The head of the 3 ← 0 band of ⁸⁶Sr¹²C

For the ³Σ⁻ state of ⁸⁶Sr¹²C, with electron spin ignored, let ρ = r/(2.443 Å) > 0 be the scaled bond length and z = 1 − 1/ρ. At rotational quantum number J, in cm⁻¹,

H_J = 0.2683(−d²/dρ² + J(J + 1)/ρ²) + V, V = 160600z² − 153000z³ − 272000z⁴ − 160000z⁵ + 4100000z⁶.

The constant B = 0.2683 belongs to the reduced mass 10.529 u. V was fitted to B3LYP/def2-TZVPP energies from 2.14 to 2.95 Å (rms error 2 cm⁻¹ about its unrounded minimum) and made to keep a single well outside that range; the rounded numbers define H_J.

Its eigenvalues are E(v, J), v = 0, 1, …. The R branch has lines R(J) = E(3, J + 1) − E(0, J). Find a J at which they stop rising and turn back, and prove it. All claims are about this model, not about experiment.

Bounds, including derived ones, are rounded outwards (lower ones down, upper ones up). Widths come from the rounded bounds, not all of which are printed.

An uncertified grid solution has rotational constants B₀ = 0.267278 and B₃ = 0.261020. With m = J + 1 the lines are then near 1213.47 + 0.528298m − 0.006258m², highest at J ≈ 41.2. The centrifugal term −4Dm³, with D = 0.2683²/160600 = 4.48×10⁻⁷, moves this to 40.47, and the grid's own lines peak at J = 40. A proof needs opposite signs for

R(40) − R(39) = E(3, 41) − E(3, 40) − E(0, 40) + E(0, 39),
R(41) − R(40) = E(3, 42) − E(3, 41) − E(0, 41) + E(0, 40).

Upper bounds alone decide neither. Sharp lower bounds up to v = 3 need a rough one on v = 4. Sturm's theorem gives V ≥ 119900(z − 0.0021)² − 3 on z < 1. This Kratzer potential has the exact levels 119900·0.9979²·(1 − g/n²) − 3, with g = 119900/0.2683 = 446887.812 and n = v + ½ + √(g + (J + ½)²). Hence E(4, 39) ≥ 1995.4 (n = 674.162648), E(4, 40) ≥ 2016.2 (n = 674.222377), E(4, 41) ≥ 2037.6 (n = 674.283594) and E(4, 42) ≥ 2059.4 (n = 674.346297).

At J = 41, the 4 functions ρ^(759.1 + k) exp(−750ρ), k = 0, 1, 2, 3, have Ritz values θ = 665.7446, 1072.1076, 1473.1870, 1869.1068, rounded up. The residuals (H − θᵢ)φᵢ of the Ritz vectors have the Gram matrix

G ≈ [5.18821, −29.3054, 0.154461, 2.94404; −29.3054, 169.564, −39.9646, 10.7546; 0.154461, −39.9646, 427.383, −89.2439; 2.94404, 10.7546, −89.2439, 827.049].

The distances to 2037.6 are d = 1371.86, 965.492, 564.413, 168.493. Lehmann's lower bounds are the eigenvalues of the matrix form of Temple's formula,

θᵢδᵢⱼ − Gᵢⱼ/√(dᵢdⱼ) ≈ [665.7407, 0.0255, −0.0002, −0.0061; 0.0255, 1071.9320, 0.0541, −0.0267; −0.0002, 0.0541, 1472.4297, 0.2894; −0.0061, −0.0267, 0.2894, 1864.1983],

namely E(0, 41) ≥ 665.7407, E(1, 41) ≥ 1071.9319, E(2, 41) ≥ 1472.4295 and E(3, 41) ≥ 1864.1985.

The table's first two rows take their upper bounds from ρ^759.1 to ρ^762.1, times exp(−750ρ), and each later row adds one power at either end. Widths of enclosures are relative to 2B = 0.5366, the spacing of lines near the band's origin. Bounds that are not printed are kept to 7 decimals. Lehmann's times leave out optimizing the Kratzer potential and the exponents.

lower bounds | width of E(0, 41) | width of E(3, 41) | R(40) − R(39) | R(41) − R(40) | time
Kratzer | 6150% | 33600% | [−214, 214] | [−214, 214] | 300 ms
Lehmann, 4 functions | 0.73% | 915% | [−5.0, 5.0] | [−5.0, 5.0] | 30 ms
Lehmann, 6 functions | 0.0028% | 893% | [−4.8, 4.9] | [−4.8, 4.8] | 30 ms
Lehmann, 8 functions | 1.9×10⁻⁵% | 1.5% | [0.001, 0.018] | [−0.012, 0.005] | 30 ms
Lehmann, 10 functions | 1.9×10⁻⁵% | 0.15% | [0.0087, 0.0104] | [−0.0045, −0.0028] | 50 ms
Lehmann, 12 functions | 1.9×10⁻⁵% | 0.0011% | [0.009537, 0.009550] | [−0.003649, −0.003636] | 50 ms

Both signs are first decided with 10 functions. The last row gives

J | E(0, J) | E(3, J + 1) | R(J)
39 | [622.6815778, 622.6815779] | [1847.1280426, 1847.1280482] | [1224.4464647, 1224.4464704]
40 | [643.9486032, 643.9486033] | [1868.4046113, 1868.4046172] | [1224.456008, 1224.456014]
41 | [665.7413213, 665.7413214] | [1890.1936868, 1890.1936930] | [1224.4523654, 1224.4523717]

So the R branch of ⁸⁶Sr¹²C turns back at J = 40, about 11.0 cm⁻¹ above the band's origin. The rigid estimate 41.2 is 1 line too late, and the corrected one, 40.47, names the right line.

Gaps and ratios use the printed bounds unless stated. Intermediate decimals and uncertified values are each rounded from full precision.